Order of two Bloch levels at Γ in a simple cubic lattice with space group Pm3̄m

A particle in the infinite continuum has H = −∇² + V, with

V = −0.6 C₁ + 1.5 C₂
C₁ = cos x + cos y + cos z
C₂ = cos x cos y cos z

Lengths are in units of a/2π and energies of (2πħ/a)²/2m, for a cube of side a. Reciprocal vectors G = (h, j, l) have integer entries, and |G|² = h² + j² + l².

At Bloch vector k = (0, 0, 0), sector A is even under (x, y, z) → (−x, y, z) and (z, y, x), and odd under (x, −y, z). Sector B is even under (−x, y, z) and (x, y, −z), and odd under (−y, −x, z). Bound their lowest levels, E_A and E_B, and Δ = E_B − E_A.

Bounds are rounded outwards (lower ones down, upper ones up). Percentages, and bounds on Δ for this V, come from the printed numbers.

Term by term V ≥ −(0.6×3 + 1.5×1) = −3.3, and subdividing the cell proves V ≥ v = −2.11.

Sector A has symmetrized waves of kinetic energy 1, 2, 3, …, of which eight are needed.

function | kinetic energy t | mean square
f₁ = sin y | 1 | 1/2
f₂ = cos x sin y + sin y cos z | 2 | 1/2
f₃ = cos x sin y cos z | 3 | 1/8
f₄ = sin 2y | 4 | 1/2
f₅ = cos 2x sin y + sin y cos 2z | 5 | 1/2
f₆ = cos x sin 2y + sin 2y cos z | 5 | 1/2
f₇ = cos x sin 2y cos z | 6 | 1/8
f₈ = cos 2x sin 2y cos z + cos x sin 2y cos 2z | 9 | 1/4

C₁f₁ = f₂ + (1/2) f₄
C₂f₁ = (1/2) f₇
Vf₁ = −0.6 f₂ − 0.3 f₄ + 0.75 f₇
C₁f₂ = f₁ + 2 f₃ + (1/2) f₅ + (1/2) f₆
C₂f₂ = (1/4) f₆ + (1/4) f₈
Vf₂ = −0.6 f₁ − 1.2 f₃ − 0.3 f₅ + 0.075 f₆ + 0.375 f₈

So f₁ has energy θ = 1, and squared couplings (after normalization) w₂ = 0.6² = 0.36, w₄ = 0.3² = 0.09 and w₇ = 0.75²/4 = 0.140625. Orthogonal to f₁ and f₂, H ≥ t + v ≥ 3 − 2.11 = 0.89. So E = 0.42 is a lower bound if the Schur complement of H − E on f₁ and f₂ is nonnegative. Each other function lowers that by at most the product of its couplings over t + v − E, which leaves 1/2 × [[a, b], [b, c]], with
a = 0.58 − 0.09/1.47 − 0.140625/3.47 ≥ 0.478
c = 1.58 − 0.36/0.47 − 0.095625/2.47 − 0.0703125/6.47 ≥ 0.764
b = −0.6
As a > 0 and ac ≥ b², E_A ≥ 0.42. From above, f₁ + u f₂ has energy (1 − 1.2 u + 2 u²)/(1 + u²), and u = 0.47 gives E_A ≤ 0.72.

Sector B starts at t = 1, 2, 4, …, of which eight are needed.

function | t | mean square
g₁ = cos x − cos y | 1 | 1
g₂ = cos x cos z − cos y cos z | 2 | 1/2
g₃ = cos 2x − cos 2y | 4 | 1
g₄ = cos 2x cos y − cos x cos 2y | 5 | 1/2
g₅ = cos 2x cos z − cos 2y cos z | 5 | 1/2
g₆ = cos x cos 2z − cos y cos 2z | 5 | 1/2
g₇ = cos 2x cos y cos z − cos x cos 2y cos z | 6 | 1/4
g₈ = cos 2x cos y cos 2z − cos x cos 2y cos 2z | 9 | 1/4

C₁g₁ = g₂ + (1/2) g₃
C₂g₁ = −(1/2) g₂ + (1/2) g₇
Vg₁ = −1.35 g₂ − 0.3 g₃ + 0.75 g₇
C₁g₂ = (1/2) g₁ + (1/2) g₅ + (1/2) g₆
C₂g₂ = −(1/4) g₁ + (1/4) g₄ − (1/4) g₆ + (1/4) g₈
Vg₂ = −0.675 g₁ + 0.375 g₄ − 0.3 g₅ − 0.675 g₆ + 0.375 g₈

Here θ = 1, and w₂ = 1.35²/2 = 0.91125, w₃ = 0.3² = 0.09 and w₇ = 0.75²/4 = 0.140625. Keeping g₁ and g₂, with E = 0.27 below 4 − 2.11:
a = 0.73 − 0.09/1.62 − 0.140625/3.62 ≥ 0.635
c = 0.865 − 0.343125/2.62 − (9/256)/6.62 ≥ 0.728
b = −0.675
As a > 0 and ac ≥ b², E_B ≥ 0.27. From above, g₁ + u g₂ has energy (1 − 1.35 u + u²)/(1 + 0.5 u²), and u = 0.86 gives E_B ≤ 0.43.

So far −0.45 ≤ Δ ≤ 0.01, which leaves the order open. Now let P project on a sector's n functions of least kinetic energy, listed above or not. Ritz's upper bound ignores the rest. Schur's lower bound keeps the couplings to them, but lowers V to −2.11 among them. Aronszajn's lowers W = V + 2.11 ≥ 0 to WP(PWP)⁻¹PW, and also bounds the second level, which Temple's inequality needs.

sector | n | Ritz (upper) | Schur | Aronszajn | Temple | (upper − best lower)/splitting | time
A | 1 | 1.00 | −0.39 | −0.24 | no bound | 401% | 5 ms
A | 3 | 0.689 | 0.607 | 0.614 | 0.505 | 24% | 5 ms
A | 8 | 0.6501 | 0.6458 | 0.6460 | 0.6288 | 1.3% | 4 ms
A | 19 | 0.646857 | 0.646818 | 0.646819 | 0.646472 | 0.012% | 5 ms
A | 44 | 0.64682342 | 0.64682337 | 0.64682337 | 0.64682272 | 1.6×10⁻⁵% | 8 ms
B | 1 | 1.00 | −0.68 | −0.36 | −1.74 | 439% | 5 ms
B | 3 | 0.405 | 0.297 | 0.312 | 0.227 | 30% | 4 ms
B | 7 | 0.3420 | 0.3359 | 0.3363 | 0.3220 | 1.8% | 4 ms
B | 17 | 0.33746 | 0.33730 | 0.33731 | 0.33657 | 0.048% | 5 ms
B | 40 | 0.33732843 | 0.33732837 | 0.33732837 | 0.33732778 | 1.9×10⁻⁵% | 7 ms

Hence −0.30949505 ≤ Δ ≤ −0.30949494, and B is lower. Among all the levels at this k (uncertified), E_A is shared by bands 4 to 6 and E_B is shared by bands 2 and 3.

First-order perturbation theory gives Δ = 0, missing the splitting. Second order gives 1 − 0.36/1 − 0.09/3 − 0.140625/5 ≈ 0.582 for A, which is provably too low, by about 21% of |Δ|. For B it gives 1 − 0.91125/1 − 0.09/3 − 0.140625/5 ≈ 0.031, which is provably too low, by about 99% of |Δ|.

With λV in place of V, the two unrounded second-order sums predict Δ ≈ −0.5513 λ².

λ | predicted | certified Δ
−1 | −0.551 | [−0.310, −0.309]
0.25 | −0.0345 | [−0.0323, −0.0322]
0.5 | −0.138 | [−0.111, −0.110]
1 | −0.551 | [−0.310, −0.309]
2 | −2.21 | [−0.720, −0.719]
4 | −8.82 | [−1.52, −1.51]